Extinction rate of a population with infection, pair annihilation and erosion

Each site of an infinite chain is empty (0) or holds a particle (1). Strings of adjacent sites change as follows:
1 → 0 at rate 1
10 → 11 and 01 → 11 at rate 0.75 each
11 → 00 at rate 1
10 → 00 and 01 → 00 at rate 0.5 each
Bound the gap α above the empty state: the supremum of the rates at which the mean particle number decays exponentially from every finite start.

Bounds are rounded outwards (lower ones down, upper ones up). Percentages come from the printed bounds.

Let [w] count the occurrences of a pattern w, with * for any site, and let a prime denote the expected rate of change. Empty sites can be eliminated, as in [10] = [1] − [11]. Then
[1]′ = −0.5[1] − 2.5[11]
[11]′ = 1.5[1] − 5.5[11] + 1.5[1*1] − 2.5[111]
[1*1]′ = 1.5[11] − 4[1*1] − 2.5[111] + 1.5[1**1] − 1.25[1*11] − 1.25[11*1]
[111]′ = 1.5[11] + 1.5[1*1] − 9[111] + 0.75[1*11] + 0.75[11*1] − 2.5[1111]

Lower bounds. These equations need not close. It is enough to find a combination F, at least a multiple of the particle number, with F′ ≤ −γF in every finite configuration; then α ≥ γ.
- F = [1] has F′ = −0.5[1] − 2.5[11]. On the configurations 1, 11, 101, 111, 1001, 1011, 1101, 1111, −F′/F is 0.50, 1.75, 0.50, 2.17, 0.50, 1.33, 1.33, 2.38. In general −F′ − 0.5F = 2.5[11] ≥ 0, so α ≥ 0.5.
- F = 15[1] − 7[11] = 8[1] + 7[01] has F′ = −18[1] + [11] − 10.5[1*1] + 17.5[111]. On the configurations 1, 11, 101, 111, 1001, 1011, 1101, 1111, −F′/F is 1.20, 1.52, 1.55, 1.45, 1.20, 1.67, 1.67, 1.41. In general −F′ − 1.2F = 0.4[11] + 7[011] + 10.5[101] ≥ 0, so α ≥ 1.2.
- F = 30[1] − 17[11] − 4[1*1] + 6[111] = 15[1] + 9[01] + 4[001] + 2[010] has F′ = −40.5[1] + 21.5[11] − 0.5[1*1] − 1.5[111] − 6[1**1] + 9.5[1*11] + 9.5[11*1] − 15[1111]. On the configurations 1, 11, 101, 111, 1001, 1011, 1101, 1111, −F′/F is 1.35, 1.38, 1.46, 1.39, 1.45, 1.41, 1.41, 1.42. In general −F′ − 1.35F = 0.35[11] + 0.4[111] + 1.1[0011] + 3.5[0101] + 6[1001] + 2.4[1010] + 2[1111] ≥ 0, so α ≥ 1.35.

Upper bounds. Ending the process once its particles span more than 3 sites only speeds the decay. The shapes 1, 11, 101, 111 then have the generator G = [[−3.5,1.5,0,0], [3,−5.5,0,1.5], [4,0,−7,1.5], [2,3,1,−7.5]]. The vector f = (13, 16, 14, 15) has −Gf = (21.5, 26.5, 23.5, 24.5) ≤ 1.68f, so α ≤ 1.68. Widths 2, 4, 6, 9, 12 with f optimized give 2.16, 1.49, 1.394, 1.3775, 1.37643 (the last in 4 s).

An F with F′ ≥ −γF likewise gives α ≤ γ. Linear programs over the patterns up to each length, verified in integers, give:
length | α ≥ | α ≤ | seconds
1 | 0.500 | 3.00 | 0.2
2 | 1.20 | 1.92 | 0.2
3 | 1.3672 | 1.54 | 0.2
4 | 1.3750 | 1.428 | 0.2
5 | 1.37625 | 1.395 | 0.3
6 | 1.37635 | 1.3834 | 0.4
8 | 1.37635 | 1.3774 | 7

So 1.37635 ≤ α ≤ 1.37643, a width of 0.0058% of the upper bound. Counts of single sites reach 36% of the upper bound.